Raising a lower bound a few operators at a time: 5 electrons in 5 orbitals of the radical [CH2]CN=C

The radical C₃H₆N (SMILES [CH2]CN=C, with its heavy atoms numbered from the left). Bond lengths in Å: C1–C2 1.47; C2–N 1.45. We keep 5 electrons in 5 delocalized ROHF/6-31G orbitals of the doublet, named by their main parts, and freeze the other 26. Filled in the mean field: 1 = σ(C2–N) + σ(C1–C2), 2 = σ(C2–N) − σ(C1–C2). Half filled: 3 = p(C1). Empty: 4 = σ*(C2–N) + σ*(C1–C2), 5 = σ*(C2–N) − σ*(C1–C2).

Let a_p and b_p remove an up and a down electron from orbital p, and E_pq = a_p†a_q + b_p†b_q. Then H = Σ h_pq E_pq + ½ Σ (pq|rs) (E_pq E_rs − δ_qr E_ps) is defined by these rounded integrals, with h_pq = h_qp and (pq|rs) = (qp|rs) = (rs|pq). Any others are set to zero. That can drop small repulsion integrals, apart from their mean field, which we add to h. With that and the rounding, this H is only a model of the active space. Energies are in millihartree.
h11 = −2797, h22 = −2538, h33 = −1802, h44 = −1639, h55 = −1729, h12 = 85, h13 = −34, h14 = −101, h15 = −135, h23 = 21, h24 = −41, h25 = 6, h34 = −33, h35 = −23, h45 = −15
(11|11) = 626, (11|22) = 531, (11|33) = 343, (11|44) = 561, (11|55) = 532, (22|22) = 551, (22|33) = 396, (22|44) = 507, (22|55) = 540, (33|33) = 543, (33|44) = 299, (33|55) = 447, (44|44) = 608, (44|55) = 476, (55|55) = 610
(12|12) = 145, (13|13) = 18, (14|14) = 84, (15|15) = 87, (23|23) = 32, (24|24) = 92, (25|25) = 88, (34|34) = 15, (35|35) = 27, (45|45) = 57
(11|12) = 43, (11|13) = −4, (11|14) = 5, (11|15) = 61, (11|23) = −37, (11|24) = −11, (11|25) = −43, (11|34) = 26, (11|35) = 8, (11|45) = 55, (22|12) = −40, (22|13) = −4, (22|14) = 17, (22|15) = 25, (22|24) = 22, (22|25) = −7, (22|34) = 4, (22|35) = 13, (22|45) = −16, (33|12) = −94, (33|13) = 19, (33|14) = 33, (33|15) = −39, (33|23) = 27, (33|24) = −18, (33|25) = 91, (33|34) = −39, (33|35) = −10, (33|45) = −50, (44|12) = 80, (44|13) = −22, (44|14) = −11, (44|15) = 48, (44|23) = −25, (44|24) = 25, (44|25) = −74, (44|34) = 28, (44|35) = 18, (44|45) = 46, (55|12) = −89, (55|13) = 17, (55|14) = 57, (55|15) = 51, (55|23) = −3, (55|24) = 26, (55|25) = 18, (55|34) = −9, (55|45) = −26
(12|13) = −27, (12|14) = −51, (12|15) = −5, (12|23) = −25, (12|24) = −30, (12|25) = −53, (12|34) = 26, (12|35) = 8, (12|45) = 69, (13|14) = 16, (13|15) = 3, (13|23) = −11, (13|24) = 5, (13|25) = 12, (13|35) = −17, (13|45) = −9, (14|15) = 41, (14|23) = 11, (14|24) = 60, (14|25) = 25, (14|34) = −18, (14|35) = −6, (14|45) = −26, (15|23) = −3, (15|24) = 53, (15|25) = −52, (15|34) = 4, (15|35) = 6, (15|45) = 14, (23|24) = 12, (23|25) = 16, (23|34) = −15, (23|35) = 20, (23|45) = −21, (24|25) = −26, (24|34) = −8, (24|45) = −32, (25|34) = −21, (25|35) = −9, (25|45) = −30, (34|35) = −3, (34|45) = 19, (35|45) = 3

E₀ is the lowest energy of this finite-basis H for 5 electrons with total spin 1/2. ⟨H⟩ is linear in the moments γ_pq = ⟨E_pq⟩ and Γ(pq|rs) = ⟨E_pq E_rs⟩ − δ_qr γ_ps, the spin-free one- and two-electron reduced density matrices (RDMs). As H is real, we can take the state to be real, with γ_pq = γ_qp and Γ(pq|rs) = Γ(rs|pq) = Γ(qp|sr). Minimizing ⟨H⟩ over all values of the moments that meet a chosen set of necessary conditions is a semidefinite program, and gives a lower bound (the variational 2-RDM method, or bootstrap).

Our operators are the excitations E_pq, the triplet excitations M_pq = √6 b_p†a_q, the singlet pairs S_pq = b_q a_p + b_p a_q, the triplet pairs T_pq = √6 a_q a_p, the hole pairs S† and T†, and c_p = √2 a_p and c†. The square roots only clear fractions. Averaging a state over all directions of its spin leaves γ and Γ unchanged, so we always do so, for trial states too. Then γ and Γ determine the averages of our operators' products. Normal ordering gives
⟨E_pq†E_rs⟩ = δ_pr γ_qs + Γ(qp|rs)
⟨M_pq†M_rs⟩ = 3δ_pr γ_qs − Γ(qp|rs) − 2Γ(qs|rp)
⟨S_pq†S_rs⟩ = Γ(pr|qs) + Γ(ps|qr)
For holes, add 2δ_pq w_rs + 2δ_rs w_pq − δ_ps w_rq − δ_rq w_ps to each Γ(pq|rs), where w = δ − γ.

The N-representability conditions that we impose are:
- Sum rules, two for the number of electrons and one for the total spin: Σ γ_pp = 5, Σ_r Γ(pq|rr) = 4γ_pq and Σ Γ(pq|qp) = −4.
- Box bounds: 0 ≤ γ_pp ≤ 2, 0 ≤ Γ(pp|qq) ≤ 4, and any other γ is within ±1 and Γ within ±2.
- ⟨A†A⟩ ≥ 0 for each single operator A above.
- The square O†O has ⟨O†O⟩ ≥ 0 for every real combination O of the operators in a chosen basis, so that their moment matrix ⟨A†B⟩ is positive semidefinite. It has a block for each type of operator, and the constant 1 counts as type E. Complete blocks give the P (S, T), Q (S†, T†) and G (E, M) conditions.

This H is small enough to diagonalize, so we do that first. To make a trial state, we take the main kets of the exact lowest state, and optimize and round their amplitudes. This trial state, which we don't normalize, gives an upper bound. In its kets, pq creates the singlet pair a_p†b_q† + a_q†b_p†, pp creates a_p†b_p†, and a lone p creates a_p†.
ψ = 200|11 22 3⟩ − 10|11 44 3⟩ − 9|11 55 3⟩ − 8|22 44 3⟩ − 7|22 55 3⟩ + 6|12 44 3⟩ − 5|11 23 5⟩ − 5|12 55 3⟩ − 4|22 45 3⟩ − 3|11 34 2⟩ + 3|11 45 3⟩ + 3|12 45 3⟩ − 3|22 35 1⟩ − 2|11 25 3⟩ + 2|11 25 4⟩ + 2|11 33 4⟩ + 2|11 33 5⟩ − 2|15 24 3⟩ + 2|22 33 4⟩ − 2|22 44 1⟩ − |12 33 4⟩ + |25 33 1⟩ + |44 55 3⟩
Its energy is U ≈ −8063.820, and its correlation energy, counted from its first ket, is 31. The orbitals hold 1.99, 1.98, 1.00, 0.02 and 0.01 electrons. By the gap we mean U minus the lower bound, and by a gain or loss a rise or fall of the lower bound. We also solve with complete blocks beforehand, and use that bound and E₀ to judge our progress and decide when to stop.

We start with the operators that act on a single orbital:
Complete blocks: c, c†
Block E: 1, E11, E22, E33, E44, E55
Block M: M11, M22, M33, M44, M55
Block S: S11, S22, S33, S44, S55
Block S†: S11†, S22†, S33†, S44†, S55†
The bound is then −20682.

At each step we look for single operators or small groups that would rule out the current minimizer, and shortlist them, mainly by cheap estimates that use ψ. We try each candidate by solving again, and keep the one that raises the bound most per operator. Those that we show or work through are picked afterwards: the winner, and a sample that favours large gains and violations. Choices are made before rounding, and ties or very near ties are broken arbitrarily. Gains, losses and computed bounds follow from the rounded gaps, so a very small gain or loss shows as zero. Moments, matrix entries, weights and other diagnostics are each rounded from unrounded values, so they can disagree in the last digits, or show as zero when small. Numbers are computed in floating point unless they are called proved. Proved bounds are rounded outwards, and the windows between them come from the printed numbers, as do percentages. By the minimizer we mean the optimal moments, taken near their analytic centre if they aren't unique.

The dual solution is a certificate: it writes ⟨H⟩ as the bound plus nonnegative terms, such as weighted squares. A term's slack is its value in ψ, so the slacks add up to the gap and show where the bound, or ψ, falls short. In a tight certificate, an operator's square can therefore have a large weight only if the operator nearly annihilates ψ. A certificate's split into squares isn't unique, so squares that we quote in different places can come from different splits.

Step 1. The gap is 12618. We try 51 candidates, and show 14.
Terms with most slack, taking at most one from each block: 240(2 + Γ(12|44)) has 477; 196(2 + Γ(25|33)) has 393; 174(2 − Γ(15|33)) has 346.
(a) The minimizer has Γ(12|55) = 2 (0.01 in ψ; coefficient −178 in ⟨H⟩, counting every term with this moment), Γ(12|44) = −2 (−0.01 in ψ; coefficient 160 in ⟨H⟩), γ11 = 1.97, γ44 = 0.03, γ55 = 0.02, Γ(12|21) = −1.97, Γ(44|44) = 0.03, Γ(44|55) = 0.05 and Γ(55|55) = 0.02. For O = E21 + 0.7 E44 − 0.7 E55,
⟨O†O⟩ = [γ11 + Γ(12|21)] + 0.49[γ44 + Γ(44|44)] + 0.49[γ55 + Γ(55|55)] + 1.4Γ(12|44) − 1.4Γ(12|55) − 0.98Γ(44|55) = 0.00 + 0.03 + 0.02 − 2.80 − 2.80 − 0.05 = −5.60, against 0.02 in ψ.
Adding E21 would constrain Γ(12|44), Γ(11|12), Γ(12|33) and Γ(12|55), whose box-bound terms have slack 477 + 332 + 216 + 195 = 1220. It gains 1220.
(b) The minimizer has Γ(15|52) = 2 (0.00 in ψ; coefficient −104 in ⟨H⟩) and Γ(11|22) = 3.94. For O = M21 + M55,
⟨O†O⟩ = [3γ11 − 2Γ(11|22) − Γ(12|21)] + [3γ55 − 3Γ(55|55)] − 2[Γ(12|55) + 2Γ(15|52)] = 0.00 + 0.00 − 12.00 = −12.00, against 0.1 in ψ.
Adding M21 would constrain Γ(12|44), Γ(11|12), Γ(14|42), Γ(12|33) and 3 more, whose box-bound terms have slack 477 + 332 + 241 + 216 + 448 = 1714. It gains 1149.
(c) The minimizer has Γ(11|12) = −2 (0.00 in ψ; coefficient 86 in ⟨H⟩), γ12 = 0.02, γ22 = 1.97 and Γ(11|11) = 1.97. For O = M11 − M12,
⟨O†O⟩ = [3γ11 − 3Γ(11|11)] + [3γ22 − 2Γ(11|22) − Γ(12|21)] − 2[3γ12 − 3Γ(11|12)] = 0.00 + 0.00 − 12.12 = −12.12, against 0.1 in ψ.
Adding M12 would constrain Γ(12|44), Γ(11|12), Γ(14|42), Γ(12|33) and 3 more, whose box-bound terms have slack 477 + 332 + 241 + 216 + 448 = 1714. It gains 1155.
Gains from other candidates: E12 → 1216; E14 → 383; E54 → 699; M45 → 651; M51 → 436; M54 → 653; S12 → 610; S12, S14 and S25 → 2262; S34 → 384; S12† → 989; S12†, S14† and S25† → 2731.
We keep E21, which moves an electron from σ(C2–N) + σ(C1–C2) to σ(C2–N) − σ(C1–C2). Since E21 puts an electron into the nearly full σ(C2–N) − σ(C1–C2), it nearly annihilates ψ, and its square averages to only 0.021 there. The new certificate has E21 in the square of E21 + 0.78 E44 + 0.62 E11 − 1.75 + …, with weight 222.

Step 2. The gap is 11398. We try 52 candidates, and show 12.
(a) The minimizer has Γ(15|45) = −2 (0.00 in ψ; coefficient 28 in ⟨H⟩) and Γ(25|55) = −2 (0.00 in ψ; coefficient 36 in ⟨H⟩). For A = S14, B = S25, C = S55 and D = S12,
⟨A†A⟩ = Γ(11|44) + Γ(14|41) = 0.04
⟨A†B⟩ = Γ(12|45) + Γ(15|42) = −4, ⟨B†B⟩ = Γ(22|55) + Γ(25|52) = 0.02
⟨A†C⟩ = 2Γ(15|45) = −4, ⟨B†C⟩ = 2Γ(25|55) = −4, ⟨C†C⟩ = 2Γ(55|55) = 0.05
⟨A†D⟩ = Γ(11|24) + Γ(12|41) = 4, ⟨B†D⟩ = Γ(12|25) + Γ(15|22) = 4, ⟨C†D⟩ = 2Γ(15|25) = 4, ⟨D†D⟩ = Γ(11|22) + Γ(12|21) = 1.93
So O = A + B + C − 0.9D has ⟨O†O⟩ = −44, against 1.4 in ψ.
Adding S12, S14 and S25 would constrain Γ(12|45), Γ(14|24), Γ(12|25), Γ(15|42) and 13 more, whose box-bound terms have slack 274 + 233 + 213 + 213 + 1337 = 2270. They gain 2074, and separately they gain 471, 378 and 376.
(b) The minimizer has Γ(12|41) = 2 (−0.01 in ψ; coefficient −102 in ⟨H⟩), Γ(14|44) = 2 (0.00 in ψ; coefficient −22 in ⟨H⟩), γ11 = 1.97, γ14 = 0.04, γ44 = 0.04, Γ(12|21) = −1.93, Γ(12|44) = −0.05, Γ(14|41) = −0.04 and Γ(44|44) = 0.04. For O = E21 − E41 + E44,
⟨O†O⟩ = [γ11 + Γ(12|21)] + [γ11 + Γ(14|41)] + [γ44 + Γ(44|44)] − 2Γ(12|41) + 2Γ(12|44) − 2[γ14 + Γ(14|44)] = 0.04 + 1.93 + 0.08 − 4.00 − 0.10 − 4.08 = −6.13, against 2.0 in ψ.
Adding E41 would constrain Γ(12|41), Γ(14|55), Γ(14|44), Γ(14|33) and Γ(11|14), whose box-bound terms have slack 205 + 160 + 112 + 64 + 48 = 589. It gains 549.
Gains from other candidates: E25 → 1083; E25 and E34 → 1672; E34 → 505; E52 → 992; E54 → 972; M45 → 649; M53 → 266; M54 → 652; S45 → 556; S12†, S14† and S25† → 2197.
We keep E25. Since E25 takes an electron from the nearly empty orbital 5, it nearly annihilates ψ, and its square averages to only 0.0064 there. The new certificate has E25 in the square of E25 − 0.88 E44 − 0.28 E21 + 2.55 + …, with weight 187, and its cross terms with E25 supply all of the coefficient −106 of Γ(12|25) in ⟨H⟩.

In tables, O combines the new operators, and perhaps some already in the basis, so that its square has a negative average at the minimizer.

Step 3. The gap is 10315. We try 52 candidates, and show 8.
Slack in each block or other part of the certificate, leaving out any that rounds to zero: box bounds 10213, single operators 1, E 6, M 3, S 12, S† 6, c 30, c† 44.
The minimizer has Γ(35|45) = −2 (0.00 in ψ; coefficient 6 in ⟨H⟩), Γ(33|44) = 0.00, Γ(34|43) = 0.00 and Γ(55|55) = 0.05. For O = S34 + S55,
⟨O†O⟩ = [Γ(33|44) + Γ(34|43)] + 2Γ(55|55) + 4Γ(35|45) = 0.00 + 0.10 − 8.00 = −7.90, against 0.03 in ψ.
Adding S34 would constrain Γ(33|34), Γ(34|44), Γ(13|14), Γ(23|24) and Γ(35|45), whose box-bound terms have slack 172 + 96 + 64 + 48 + 12 = 392. It gains 385.
Other candidates:
add | O | ⟨O†O⟩ | in ψ | gain
E34, E45 | E25 − E34 − E45 | −12 | <0.1 | 1761
E45 | E25 − E45 | −3.9 | 0.02 | 1096
E54 | E54 − 0.7 E25 − 0.7 E55 | −5.5 | 0.04 | 1094
M35 | M35 − M44 | −12 | <0.1 | 294
M45 | M44 − M45 | −12 | 0.1 | 651
S14 | S14 − 0.7 S44 + 0.7 S55 | −11 | <0.1 | 376
S15† | S15† − S33† | −7.9 | 0.01 | 544
We keep E45. The new certificate has E45 in the square of E11 + 0.91 E44 + 0.83 E45 + 0.66 E21 − 2.65 + …, with weight 126, and its cross terms with E45 supply all of the coefficient 138 of Γ(12|45) in ⟨H⟩.

Step 4. The gap is 9219. We try 52 candidates.
Terms with most slack: 174(2 − Γ(15|33)) has 346; 138(2 + Γ(12|54)) has 276; 120(2 + Γ(14|42)) has 241.
As a check, we then solve for each operator not yet in block E, with these gains: E12 → 491; E13 → 440; E14 → 791; E15 → 828; E23 → 601; E24 → 676; E31 → 426; E32 → 565; E34 → 665; E35 → 242; E41 → 717; E42 → 596; E43 → 640; E51 → 748; E52 → 318; E53 → 233; E54 → 395.
And for each not yet in block M: M12 → 491; M13 → 335; M14 → 488; M15 → 349; M21 → 491; M23 → 388; M24 → 499; M25 → 223; M31 → 313; M32 → 335; M34 → 373; M35 → 294; M41 → 444; M42 → 419; M43 → 346; M45 → 280; M51 → 278; M52 → 146; M53 → 269; M54 → 280.
The best of these is also the best of our candidates. We keep E15.

Step 5. The gap is 8391. We try 52 candidates, and show 11.
The minimizer has Γ(14|32) = −2 (0.00 in ψ; coefficient 22 in ⟨H⟩) and Γ(23|52) = −2 (0.00 in ψ; coefficient 32 in ⟨H⟩). For A = E14, B = E23, C = E25 and D = E43,
⟨A†A⟩ = γ44 + Γ(14|41) = 0
⟨A†B⟩ = Γ(14|32) = −2, ⟨B†B⟩ = γ33 + Γ(23|32) = 0
⟨A†C⟩ = Γ(14|52) = −2, ⟨B†C⟩ = γ35 + Γ(23|52) = −2.17, ⟨C†C⟩ = γ55 + Γ(25|52) = 0.03
⟨A†D⟩ = Γ(14|34) = 2, ⟨B†D⟩ = Γ(23|34) = 2, ⟨C†D⟩ = Γ(25|34) = 2, ⟨D†D⟩ = γ33 + Γ(34|43) = 1.00
So O = A + B + C − 0.9D has ⟨O†O⟩ = −22, against 0.7 in ψ.
Adding E14, E23 and E43 would constrain Γ(12|14), Γ(33|34), Γ(14|51), Γ(14|55) and 23 more, whose box-bound terms have slack 204 + 172 + 164 + 160 + 1734 = 2434. They gain 2398, and separately they gain 957, 616 and 661.
Other candidates:
add | O | ⟨O†O⟩ | in ψ | gain
E14 | E14 + 0.7 E15 − 0.7 E45 | −5.6 | 0.03 | 957
E24 | E24 − 0.7 E21 − 0.7 E25 | −5.7 | 0.03 | 889
E41 | E41 − E44 − E45 | −6.3 | 2.0 | 897
M23 | M23 + M44 | −12 | <0.1 | 392
M24 | M24 − M44 | −12 | <0.1 | 498
M34, M53 | M34 − M44 + 0.9 M53 | −31 | 2.5 | 661
M35 | M35 + M55 | −12 | <0.1 | 297
S12, S13, S14 | S14 + S55 − 0.9 S12 + 0.9 S13 | −41 | 2.2 | 1657
S14† | S14† − S22† | −7.9 | 0.03 | 382
S23† | S11† − S23† | −7.9 | 0.03 | 391
We keep E14. The new certificate has E14 in the square of E14 − 0.26 E21 − 0.23 E44 + 0.4 + …, with weight 195, and its cross terms with E14 supply all of the coefficient −102 of Γ(12|14) in ⟨H⟩.

Step 6. The gap is 7434. We try 52 candidates, and show 10.
Slack by part: box bounds 7370, single operators 1, E 8, M 4, S 8, S† 6, c 18, c† 19.
The off-diagonal moments that lower the minimizer's energy most, relative to ψ, are Γ(12|54) = −2 (0.00 in ψ; coefficient 138 in ⟨H⟩), Γ(14|42) = −2 (0.01 in ψ; coefficient 120 in ⟨H⟩) and Γ(14|24) = −2 (−0.06 in ψ; coefficient 120 in ⟨H⟩).
add | O | ⟨O†O⟩ | in ψ | gain
E23, E34 | E23 + E25 − E34 | −12 | <0.1 | 1477
E24 | E24 − 0.7 E21 − 0.7 E25 | −5.7 | 0.03 | 1129
E41 | E15 + E41 − E45 | −6.1 | 1.9 | 534
E42 | E42 + 0.8 E44 + 0.7 E15 − 0.7 E25 | −7.4 | 1.9 | 1015
E54 | E14 − E54 | −3.9 | 0.02 | 552
M23 | M23 + M44 | −12 | <0.1 | 391
M35 | M35 + M55 | −12 | <0.1 | 296
M43 | M43 − 0.8 M11 − 0.8 M44 | −16 | 3.0 | 347
S12, S23, S34 | S33 − S34 − 0.9 S12 + 0.9 S23 | −40 | 2.3 | 1372
S12†, S13†, S14† | S12† − S13† − S14† | −25 | <0.1 | 1564
We keep E24.

Step 7. The gap is 6305. We try 52 candidates, and show 10.
(a) The minimizer has Γ(23|52) = −2 (0.00 in ψ; coefficient 32 in ⟨H⟩), Γ(22|35) = −2 (0.00 in ψ; coefficient 26 in ⟨H⟩), γ22 = 1.95, γ55 = 0.02, Γ(22|22) = 1.95, Γ(33|55) = 0.02 and Γ(35|53) = −0.02. For O = M22 − M35,
⟨O†O⟩ = [3γ22 − 3Γ(22|22)] + [3γ55 − 2Γ(33|55) − Γ(35|53)] + 2[Γ(22|35) + 2Γ(23|52)] = 0.00 + 0.04 − 12.00 = −11.96, against less than 0.1 in ψ.
Adding M35 would constrain Γ(34|45), Γ(33|35), Γ(23|52), Γ(35|44) and 3 more, whose box-bound terms have slack 76 + 72 + 64 + 40 + 64 = 316. It gains 290.
(b) The minimizer has Γ(12|41) = 2 (−0.01 in ψ; coefficient −102 in ⟨H⟩), γ24 = 0.23, γ44 = 0.06, Γ(12|21) = −1.92 and Γ(14|41) = −0.06. For O = E12 − E14,
⟨O†O⟩ = [γ22 + Γ(12|21)] + [γ44 + Γ(14|41)] − 2[γ24 + Γ(12|41)] = 0.03 + 0.00 − 4.46 = −4.43, against 0.02 in ψ.
Adding E12 would constrain Γ(12|54), Γ(12|52), Γ(12|41), Γ(12|42) and Γ(12|51), whose box-bound terms have slack 276 + 212 + 205 + 120 + 20 = 833. It gains 850.
Gains from other candidates: E32 and E34 → 1514; E42 → 755; E51 → 613; M23 → 387; M31 → 323; M34 → 366; M53 → 266; S12 → 464.
We keep E12, which moves an electron from σ(C2–N) − σ(C1–C2) to σ(C2–N) + σ(C1–C2). The new certificate has E12 in the square of E12 + 0.86 E44 + 0.47 E45 − 2.6 + …, with weight 146, and its cross terms with E12 supply all of the coefficient 138 of Γ(12|54) in ⟨H⟩.

Step 8. The gap is 5455. We try 52 candidates, and show 7.
Terms with most slack: 120(2 + Γ(14|24)) has 233; 106(2 + Γ(15|24)) has 205.
Off the diagonal, the energy is lowered most by Γ(14|24) = −2 (−0.06 in ψ; coefficient 120 in ⟨H⟩), Γ(15|24) = −2 (−0.07 in ψ; coefficient 106 in ⟨H⟩) and Γ(15|25) = 2 (0.05 in ψ; coefficient −104 in ⟨H⟩).
add | O | ⟨O†O⟩ | in ψ | gain
E32 | E32 − 0.7 E12 + 0.7 E14 + 0.7 E24 | −7.4 | 1.0 | 766
E34 | E34 − 0.8 E33 + 0.5 E11 | −5.3 | 0.05 | 885
M35 | M35 − M44 | −12 | <0.1 | 290
S12, S13 | S33 − 0.9 S12 + 0.9 S13 | −18 | 2.4 | 890
S15 | S15 − S33 | −8.0 | 0.01 | 67
S12†, S13† | S12† − S13† − S33† | −25 | <0.1 | 973
S23† | S11† − S23† | −7.9 | 0.03 | 392
We keep E34.

Step 9. The gap is 4570. We try 51 candidates, and show 8.
(a) The minimizer has Γ(12|31) = 2 (0.00 in ψ; coefficient −54 in ⟨H⟩), Γ(11|23) = 2 (0.00 in ψ; coefficient −74 in ⟨H⟩), γ11 = 1.96, γ22 = 1.96, Γ(11|11) = 1.96, Γ(22|33) = 1.96 and Γ(23|32) = −1.00. For O = M11 + 0.8 M32,
⟨O†O⟩ = [3γ11 − 3Γ(11|11)] + 0.64[3γ22 − 2Γ(22|33) − Γ(23|32)] − 1.6[Γ(11|23) + 2Γ(12|31)] = 0.00 + 1.89 − 9.60 = −7.71, against 1.9 in ψ.
Adding M32 would constrain Γ(11|23), Γ(23|33), Γ(12|31), Γ(23|44) and 2 more, whose box-bound terms have slack 136 + 120 + 108 + 88 + 48 = 500. It gains 320.
(b) The minimizer has Γ(12|23) = 2 (0.00 in ψ; coefficient −50 in ⟨H⟩) and Γ(23|42) = −2 (0.00 in ψ; coefficient 24 in ⟨H⟩). For A = E23, B = E21 and C = E24,
⟨A†A⟩ = γ33 + Γ(23|32) = 0
⟨A†B⟩ = γ13 + Γ(12|23) = 2.19, ⟨B†B⟩ = γ11 + Γ(12|21) = 0.04
⟨A†C⟩ = γ34 + Γ(23|42) = −2.19, ⟨B†C⟩ = γ14 + Γ(12|24) = 0.01, ⟨C†C⟩ = γ44 + Γ(24|42) = 0.02
So O = A − 0.7B + 0.7C has ⟨O†O⟩ = −6.1, against 0.03 in ψ.
Adding E23 would constrain Γ(11|23), Γ(23|33), Γ(12|23), Γ(12|32) and 8 more, whose box-bound terms have slack 136 + 120 + 100 + 100 + 412 = 868. It gains 881.
(c) The minimizer has Γ(13|33) = −2 (0.00 in ψ; coefficient 38 in ⟨H⟩), Γ(13|23) = 2 (0.00 in ψ; coefficient −22 in ⟨H⟩), Γ(11|22) = 3.84, Γ(11|33) = 1.96, Γ(12|21) = −1.92, Γ(13|31) = −0.99 and Γ(33|33) = 0.02. For O = S33 − 0.9 S12 + 0.9 S13,
⟨O†O⟩ = 2Γ(33|33) + 0.81[Γ(11|22) + Γ(12|21)] + 0.81[Γ(11|33) + Γ(13|31)] − 3.6Γ(13|23) + 3.6Γ(13|33) − 1.62[Γ(11|23) + Γ(12|31)] = 0.04 + 1.56 + 0.79 − 7.20 − 7.20 − 6.48 = −18.49, against 2.4 in ψ.
Adding S12 and S13 would constrain Γ(14|24), Γ(15|25), Γ(11|23), Γ(12|31) and 5 more, whose box-bound terms have slack 233 + 203 + 136 + 108 + 332 = 1012. They gain 888, and separately they gain 466 and 240.
Gains from other candidates: E13, E31 and E35 → 1302; E32 → 827; M53 → 272; S34 → 113; S12† and S13† → 976.
We keep E23, which moves an electron from p(C1) to σ(C2–N) − σ(C1–C2).

Step 10. The gap is 3689. We try 52 candidates, and show 12.
Terms with most slack: 120(2 + Γ(14|24)) has 233; 106(2 + Γ(15|24)) has 205.
(a) The minimizer has Γ(13|23) = 2 (0.00 in ψ; coefficient −22 in ⟨H⟩), Γ(11|22) = 3.88, Γ(12|21) = −1.94 and Γ(33|33) = 0.01. For O = S33 − 0.8 S12,
⟨O†O⟩ = 2Γ(33|33) + 0.64[Γ(11|22) + Γ(12|21)] − 3.2Γ(13|23) = 0.02 + 1.24 − 6.40 = −5.14, against 1.3 in ψ.
Adding S12 would constrain Γ(14|24), Γ(15|25) and Γ(13|23), whose box-bound terms have slack 233 + 203 + 44 = 480. It gains 470.
(b) The minimizer has Γ(24|25) = 2 (0.03 in ψ; coefficient −52 in ⟨H⟩), Γ(14|24) = −2 (−0.06 in ψ; coefficient 120 in ⟨H⟩), γ22 = 1.96, γ44 = 0.03, γ55 = 0.03, Γ(14|41) = −0.02, Γ(14|52) = 0.01, Γ(24|42) = −0.01 and Γ(25|52) = −0.01. For O = E14 − E25 + E42,
⟨O†O⟩ = [γ44 + Γ(14|41)] + [γ55 + Γ(25|52)] + [γ22 + Γ(24|42)] − 2Γ(14|52) + 2Γ(14|24) − 2Γ(24|25) = 0.01 + 0.02 + 1.95 − 0.02 − 4.00 − 4.00 = −6.04, against 1.8 in ψ.
Adding E42 would constrain Γ(14|24), Γ(15|24), Γ(24|45), Γ(24|25) and 2 more, whose box-bound terms have slack 233 + 205 + 128 + 102 + 80 = 748. It gains 700.
(c) The minimizer has Γ(35|55) = 2 (0.00 in ψ; coefficient 0 in ⟨H⟩) and Γ(34|45) = −2 (0.00 in ψ; coefficient 38 in ⟨H⟩). For A = M53, B = M44 and C = M55,
⟨A†A⟩ = 3γ33 − 2Γ(33|55) − Γ(35|53) = 2.96
⟨A†B⟩ = −2Γ(34|45) − Γ(35|44) = 6, ⟨B†B⟩ = 3γ44 − 3Γ(44|44) = 0
⟨A†C⟩ = 3γ35 − 3Γ(35|55) = −5.87, ⟨B†C⟩ = −Γ(44|55) − 2Γ(45|54) = 0.00, ⟨C†C⟩ = 3γ55 − 3Γ(55|55) = 0.00
So O = A − 0.9B + 0.8C has ⟨O†O⟩ = −17, against 3.0 in ψ.
Adding M53 would constrain Γ(34|45), Γ(33|35), Γ(35|44), Γ(35|55) and 2 more, whose box-bound terms have slack 76 + 72 + 40 + 32 + 32 = 252. It gains 211.
Gains from other candidates: E13 → 697; E31 → 659; E41 → 667; E51 → 619; E52 → 631; E53 → 400; M13 → 272; M35 → 236; S12, S13 and S35 → 954.
We keep E42.

Step 11. The gap is 2989. We try 51 candidates, and show 11.
Slack by part: box bounds 2902, single operators 1, E 55, M 2, S 6, S† 9, c 4, c† 10.
(a) The minimizer has Γ(34|45) = −2 (0.00 in ψ; coefficient 38 in ⟨H⟩), Γ(35|44) = −2 (0.00 in ψ; coefficient 36 in ⟨H⟩), γ44 = 0.03, γ55 = 0.08, Γ(33|55) = 0.08, Γ(35|53) = −0.08 and Γ(44|44) = 0.02. For O = M35 − M44,
⟨O†O⟩ = [3γ55 − 2Γ(33|55) − Γ(35|53)] + [3γ44 − 3Γ(44|44)] + 2[2Γ(34|45) + Γ(35|44)] = 0.16 + 0.03 − 12.00 = −11.81, against less than 0.1 in ψ.
Adding M35 would constrain Γ(34|45), Γ(33|35), Γ(35|44), Γ(35|55) and 2 more, whose box-bound terms have slack 76 + 72 + 40 + 32 + 32 = 252. It gains 233.
(b) The minimizer has Γ(12|31) = 2 (0.00 in ψ; coefficient −54 in ⟨H⟩) and Γ(13|41) = −2 (0.00 in ψ; coefficient 32 in ⟨H⟩). For A = E13, B = E12 and C = E14,
⟨A†A⟩ = γ33 + Γ(13|31) = 0
⟨A†B⟩ = γ23 + Γ(12|31) = 2.15, ⟨B†B⟩ = γ22 + Γ(12|21) = 0.04
⟨A†C⟩ = γ34 + Γ(13|41) = −2.08, ⟨B†C⟩ = γ24 + Γ(12|41) = 0.00, ⟨C†C⟩ = γ44 + Γ(14|41) = 0.03
So O = A − 0.7B + 0.7C has ⟨O†O⟩ = −5.9, against 0.02 in ψ.
Adding E13 would constrain Γ(12|13), Γ(12|31), Γ(13|33), Γ(13|55) and 8 more, whose box-bound terms have slack 108 + 108 + 92 + 84 + 316 = 708. It gains 722.
Gains from other candidates: E31 → 678; M32 → 143; M34 → 75; M53 → 210; S25 → 82; S45 → 167; S13† → 190; S23† → 141; S25† → 84.
We keep E13, which moves an electron from p(C1) to σ(C2–N) + σ(C1–C2). The new certificate has E13 in the square of E13 − 0.65 E44 − 0.43 E12 + 1.42 + …, with weight 63, and its cross terms with E13 supply all of the coefficient −54 of Γ(12|31) in ⟨H⟩.

Step 12. The gap is 2267. We try 50 candidates, and show 10.
Terms with most slack: 104(2 − Γ(15|25)) has 203; 82(2 + Γ(14|15)) has 161; 60(2 − Γ(25|45)) has 120.
(a) The minimizer has Γ(13|23) = 2 (0.00 in ψ; coefficient −22 in ⟨H⟩), Γ(11|22) = 3.84, Γ(12|21) = −1.92 and Γ(33|33) = 0.00. For O = S33 − 0.8 S12,
⟨O†O⟩ = 2Γ(33|33) + 0.64[Γ(11|22) + Γ(12|21)] − 3.2Γ(13|23) = 0.00 + 1.23 − 6.40 = −5.17, against 1.3 in ψ.
Adding S12 would constrain Γ(15|25) and Γ(13|23), whose box-bound terms have slack 203 + 44 = 247. It gains 246.
(b) The minimizer has Γ(14|25) = −2 (−0.01 in ψ; coefficient 50 in ⟨H⟩) and Γ(15|25) = 2 (0.05 in ψ; coefficient −104 in ⟨H⟩). For A = E14, B = E15 and C = E52,
⟨A†A⟩ = γ44 + Γ(14|41) = 0.03
⟨A†B⟩ = γ45 + Γ(14|51) = 0.03, ⟨B†B⟩ = γ55 + Γ(15|51) = 0.04
⟨A†C⟩ = Γ(14|25) = −2, ⟨B†C⟩ = Γ(15|25) = 2, ⟨C†C⟩ = γ22 + Γ(25|52) = 1.93
So O = A − B + C has ⟨O†O⟩ = −6.1, against 1.9 in ψ.
Adding E52 would constrain Γ(15|25), Γ(25|45), Γ(14|25), Γ(25|34) and 2 more, whose box-bound terms have slack 203 + 120 + 100 + 83 + 111 = 617. It gains 602.
(c) The minimizer has Γ(25|35) = 2 (0.00 in ψ; coefficient −18 in ⟨H⟩), γ22 = 1.96, γ33 = 1.00, γ55 = 0.07, Γ(22|33) = 1.95, Γ(23|32) = −0.96 and Γ(55|55) = 0.06. For O = S23† − 0.6 S55†,
⟨O†O⟩ = [2 − γ22 − γ33 + Γ(22|33) + Γ(23|32)] + 0.36[4 − 4γ55 + 2Γ(55|55)] − 2.4Γ(25|35) = 0.03 + 1.38 − 4.80 = −3.39, against 1.4 in ψ.
Adding S23† would constrain Γ(25|35), whose box-bound term has slack 36. It gains 34. The new minimizer satisfies this square mainly by moving Γ(25|35) from 2 to 0.22.
Gains from other candidates: M35 → 228; M52 → 14; M53 → 203; S12, S35 and S45 → 738; S34 → 71; S12† → 238; S34† → 78.
We keep E52.

Steps 13 to 27, showing only what we keep:
step | gap | add | O | ⟨O†O⟩ | in ψ | gain
13 | 1665 | E35 | E35 − 0.7 E33 − 0.6 E34 + 0.5 E22 | −7.5 | 0.10 | 522
14 | 1143 | E41 | E35 − E41 + E45 | −6.1 | 2.0 | 462
15 | 681 | E54 | E35 + E54 | −4.0 | 0.03 | 295
16 | 386 | E32 | E32 − 0.8 E34 + 0.8 E35 | −5.5 | 0.90 | 195
17 | 191.0 | E53 | E53 − 0.8 E13 − 0.8 E34 | −5.4 | 1.0 | 104.6
18 | 86.4 | E51 | E13 + 0.6 E51 | −1.6 | 0.72 | 47.4
19 | 39.0 | E43 | E25 + 0.8 E14 − 0.3 E43 | −0.049 | 0.082 | 5.7
20 | 33.3 | E31 | E35 − 0.9 E14 − 0.8 E25 − 0.4 E31 | −0.10 | 0.14 | 6.2
21 | 27.06 | S12† | S12† − S33† | −0.18 | 0.011 | 2.88
22 | 24.18 | S45† | S11† − 0.8 S22† + 0.2 S45† | −0.057 | 0.037 | 3.37
23 | 20.81 | M12, M21 | M12 + M21 + M44 | −0.14 | 0.028 | 4.73
24 | 16.08 | M54 | M54 + 0.8 M44 + 0.7 M12 | −0.065 | 0.037 | 1.44
25 | 14.64 | S12 | S44 − S55 + 0.2 S12 | −0.036 | 0.017 | 0.85
26 | 13.79 | S34† | S22† + 0.9 S11† + 0.2 S34† + 0.1 S44† + 0.1 S55† | −0.024 | 0.030 | 0.73
27 | 13.06 | S35† | S12† + 0.9 S22† + 0.1 S35† + 0.1 S44† | −0.016 | 0.011 | 0.62

With 28 operators added, the bound is −8076.26 and the gap is 12.44. We stop here to keep the program small.

If a square averages to −v at the minimizer, forcing it up to zero should raise the bound by about kv²/2, where k is its stiffness. A new operator often gains more than that, since it allows other squares too. One extra solve gives the stiffness of every square: 1/k = gᵀ(∇²Φ)⁻¹g, where g is the gradient of that average with respect to the independent moments, and Φ = −μ Σ log det is the interior-point solver's barrier, summed over the blocks and scalar inequalities, at the central path's point with μ = gap/200. These estimates can be a poor guide, so we leave them out at steps where box bounds account for much of the gap.

To judge what completing one block would gain, we can add up kv²/2 over the negative eigenvectors that it would have at the last minimizer:
block | lowest eigenvalue | Σ kv²/2 | gain
M | −0.080 | 2.4 | 5.92
S | −0.027 | 0.56 | 1.53
S† | −0.019 | 0.52 | 1.10
T | −0.010 | 0.24 | 0.40
T† | −0.0094 | 0.19 | 0.31
Completing every block, which gives all of P, Q and G, would leave a gap of 5.30. Adding the T1 and T2 conditions as well, ⟨O†O + OO†⟩ ≥ 0 for every cubic O, would leave 0.934.

To see which of the first 18 choices still matter, we take each out of the final basis in turn:
operators | gain when added | loss if removed now
E21 | 1220 | 49.6
E25 | 1083 | 179.0
E45 | 1096 | 28.9
E15 | 828 | 82.4
E14 | 957 | 106.4
E24 | 1129 | 90.8
E12 | 850 | 57.3
E34 | 885 | 96.0
E23 | 881 | 84.3
E42 | 700 | 9.38
E13 | 722 | 67.3
E52 | 602 | 6.34
E35 | 522 | 62.1
E41 | 462 | 4.38
E54 | 295 | 29.5
E32 | 195 | 3.39
E53 | 104.6 | 4.61
E51 | 47.4 | 8.10

The sum-of-squares certificate for the conditions that we chose, rounded to rational numbers and verified in exact arithmetic, proves E₀ ≥ −8076.27. These are some of its main squares:
weight | operator | slack
271 | E25 − 0.58 E15 − 0.55 E44 + 1.54 + … | 1.3
251 | E14 + 0.68 E24 + 0.43 E15 − 0.15 E21 + … | 0.9
224 | S12† + 0.34 S11† − 0.16 S22† + 0.08 S45† + … | 0.3
153 | E44 + 0.73 E11 + 0.67 E12 − 2.25 + … | 0.6
90 | S22† + 0.73 S11† + 0.1 S44† + 0.09 S55† + … | 0.4
63 | S55 − 0.07 S12 + 0.07 S33 + 0.06 S11 + … | 0.3
To see why S12† and S45† go together, note that S12†|12 45 3⟩ = −2 S45†|11 22 3⟩ and S12†|15 24 3⟩ = S45†|11 22 3⟩. In ψ, |12 45 3⟩, |15 24 3⟩ and |11 22 3⟩ have amplitudes 3, −2 and 200, so they cancel in S12† + 0.04 S45†. Its square averages to 0.0062 in ψ, against 0.0093 for S12† alone.
Note that S22†|11 44 3⟩ = S44†|11 22 3⟩. These kets have amplitudes −10 and 200 in ψ, so they cancel in S22† + 0.05 S44†. Its square averages to 0.011 in ψ, against 0.020 for S22† alone.

With the trial state, we have proved −8076.27 ≤ E₀ ≤ −8063.82, a window of 12.45, or 40% of ψ's correlation energy. Our earlier diagonalization gave E₀ ≈ −8064.54, so the lower bound is off by 11.73 and the upper by 0.72.